A one-dimensional cluster ABCD with contact forces

The real line holds one particle A of mass 1, one particle B of mass 9, one particle C of mass 1 and a fixed centre D. H = Σpᵢ²/2mᵢ + Σgᵢⱼδ(xᵢ − xⱼ) over six pairs (ħ = 1), where g(AB) = −1, g(AC) = −2, g(AD) = −3, g(BC) = −1, g(BD) = −2 and g(CD) = 1. Is ABCD stable, and where is the bottom E of its spectrum?

Decimal bounds, including those on the margin of stability, are rounded outwards (lower ones down, upper ones up). Percentages come from the printed bounds.

A pair of reduced mass μ has the cusp exp(−κ|x|), with κ = −μg: κ(AB) = 1 × 9/10 = 9/10, κ(AC) = 2 × 1/2 = 1, κ(AD) = 3 × 1 = 3, κ(BC) = 1 × 9/10 = 9/10, κ(BD) = 2 × 9 = 18 and κ(CD) = −1 × 1 = −1. So AB is bound at −½ × 9/10 × 1 = −9/20, AC is bound at −½ × 1 × 2 = −1, AD is bound at −½ × 3 × 3 = −9/2, BC is bound at −½ × 9/10 × 1 = −9/20 and BD is bound at −½ × 18 × 2 = −18.

Share each particle's kinetic energy equally among its attractive pairs (three for A, three for B, two for C), which then have reduced masses μ(AB) = 27/10, μ(AC) = 6/5, μ(AD) = 3, μ(BC) = 54/29 and μ(BD) = 27. Dropping the CD repulsion leaves E ≥ −Σμg²/2 = −8373/116 ≥ −72.1811.

Barta: E is at least the least Hψ/ψ of any positive ψ. The product ψ of the six cusps cancels every δ, and decays in each gap at the rate a = Σκ of the pairs spanning it. With vᵢ = −∂ᵢ ln ψ/mᵢ, the twelve orderings up to reflection have
ordering | a | v | Hψ/ψ = −Σ½mv² | probability, rounded to sum to 1
ABCD | 49/10, 229/10, 20 | −49/10, −2, 29/10, 0 | −3421/100 | 0.0070
ABDC | 49/10, 229/10, 9/10 | −49/10, −2, 0, 9/10 | −3041/100 | 0.1564
ACBD | 49/10, 19/5, 20 | −49/10, 11/10, −9/5, 0 | −2719/100 | 0.0424
ACDB | 49/10, 19/5, 99/5 | −49/10, 11/10, 0, 11/5 | −3439/100 | 0.0429
ADBC | 49/10, 189/10, 9/10 | −49/10, 0, 2, 9/10 | −3041/100 | 0.1895
ADCB | 49/10, 189/10, 99/5 | −49/10, 0, −9/10, 11/5 | −3419/100 | 0.0086
BACD | 99/5, 229/10, 20 | −11/5, −31/10, 29/10, 0 | −3079/100 | 0.0018
BADC | 99/5, 229/10, 9/10 | −11/5, −31/10, 0, 9/10 | −2699/100 | 0.0387
BCAD | 99/5, 189/10, 20 | −11/5, 9/10, −11/10, 0 | −2279/100 | 0.0021
BDAC | 99/5, 19/5, 9/10 | −11/5, 0, 29/10, 9/10 | −2639/100 | 0.2333
CABD | 9/10, 19/5, 20 | −9/10, −29/10, −9/5, 0 | −1919/100 | 0.2309
CBAD | 9/10, 189/10, 20 | −9/10, −2, −11/10, 0 | −1901/100 | 0.0464
The least value, in ACDB, proves E ≥ −3439/100 = −34.3900. The probabilities go as 1/Πa, and averaging with their unrounded values gives E ≤ −26.2974.

The v need not be a gradient. Squaring ∂ᵢ + mᵢvᵢ proves E ≥ −max Σ½mv² whenever the separation speeds of two neighbours, before and after their exchange, add up to at least −2g: 2 for AB, 4 for AC, 6 for AD, 2 for BC, 4 for BD and −2 for CD. The centre D keeps v = 0. The optimum rounds to this, with v reversed and negated in mirror images.
ordering | v | Σ½mv²
ABCD | −4.19, −1.74, 3.12, 0 | 27.26945
ABDC | −4.27, −1.97, 0, 1.12 | 27.2077
ACBD | −4.27, 0.87, −1.99, 0 | 27.31535
ACDB | −4.07, 1.17, 0, 2.01 | 27.14735
ADBC | −3.97, 0, 2.03, 1.24 | 27.1933
ADCB | −4.36, 0, −0.83, 1.96 | 27.13645
BACD | −2.04, −2.49, 3.29, 0 | 27.2393
BADC | −2.26, −2.56, 0, 1.29 | 27.09305
BCAD | −2.4, 0.14, −1.64, 0 | 27.2746
BDAC | −2.05, 0, 3.44, 2.2 | 27.24805
CABD | −2.55, −3.69, −1.95, 0 | 27.17055
CBAD | −1.75, −2.29, −2.03, 0 | 27.19015
In ADBC, for instance, AD has 3.97 + 2.03 = 6 with DABC, DB has 2.03 + 1.97 = 4 with ABDC and BC has −0.79 + 2.79 = 2 with ADCB. Hence E ≥ −27.31535.

For an upper bound, let the rate in a gap depend freely on the two groups that it separates: a = 4.4 for A–BCD, 19.5 for B–ACD, 1.5 for C–ABD, 21.4 for D–ABC, 22.5 for AB–CD, 4.6 for AC–BD and 19.5 for AD–BC.
ordering | probability | v | Σ½mv² | contacts Σga
ABCD | 0.0124 | −4.4, −181/90, 1.1, 0 | 28.49 | −4.4 − 22.5 + 21.4 = −5.5
ABDC | 0.1774 | −4.4, −181/90, 0, 1.5 | 29.01 | −4.4 − 45 + 1.5 = −47.9
ACBD | 0.0608 | −4.4, −0.2, −28/15, 0 | 25.38 | −8.8 − 4.6 − 42.8 = −56.2
ACDB | 0.0667 | −4.4, −0.2, 0, 13/6 | 30.83 | −8.8 + 4.6 − 39 = −43.2
ADBC | 0.2047 | −4.4, 0, 2, 1.5 | 28.81 | −13.2 − 39 − 1.5 = −53.7
ADCB | 0.0157 | −4.4, 0, 0, 13/6 | 30.81 | −13.2 + 19.5 − 19.5 = −13.2
BACD | 0.0028 | −13/6, −3, 1.1, 0 | 26.23 | −19.5 − 45 + 21.4 = −43.1
BADC | 0.0400 | −13/6, −3, 0, 1.5 | 26.75 | −19.5 − 67.5 + 1.5 = −85.5
BCAD | 0.0032 | −13/6, 0, −1.9, 0 | 22.93 | −19.5 − 39 − 64.2 = −122.7
BDAC | 0.1958 | −13/6, 0, 3.1, 1.5 | 27.06 | −39 − 13.8 − 3 = −55.8
CABD | 0.1784 | −1.5, −3.1, −28/15, 0 | 21.61 | −3 − 4.6 − 42.8 = −50.4
CBAD | 0.0421 | −1.5, −2, −1.9, 0 | 20.93 | −1.5 − 19.5 − 64.2 = −85.2
The unrounded entries give E ≤ −26.7711, and sums of 3, 8 and 24 such functions give −26.8242, −26.9098 and −26.9289 (1.2 s).

Against E ≤ −26.9289, relative gaps are 168% for shared kinetic energy, 28% for Barta and 1.0% for the unrounded v, whose bound is −27.2039 (30 ms). Dropping the CD repulsion lowers that to −28.624. Uncertified, the optimum's multipliers (and the trial state) give probability 0.223 (0.213) to ADBC, 0.168 (0.192) to BDAC and 0.197 (0.188) to ABDC, the trial state's three likeliest orderings, while ⟨δ⟩ is 3.42 (3.37) for AB, 1.53 (1.31) for AC, 3.80 (3.78) for AD, 1.21 (1.27) for BC, 18.19 (18.18) for BD and 1.08 (1.18) for CD.

The same bound on the fragments gives thresholds of at least −25.4568 for C + ABD, −19 for AC + BD, at least −18.0019 for A + BCD, at least −5.5409 for B + ACD, −99/20 for AD + BC, at least −2.5855 for D + ABC and −9/20 for AB + CD. So ABCD is stable, by at least 1.4721, or about 5.5% of |E|.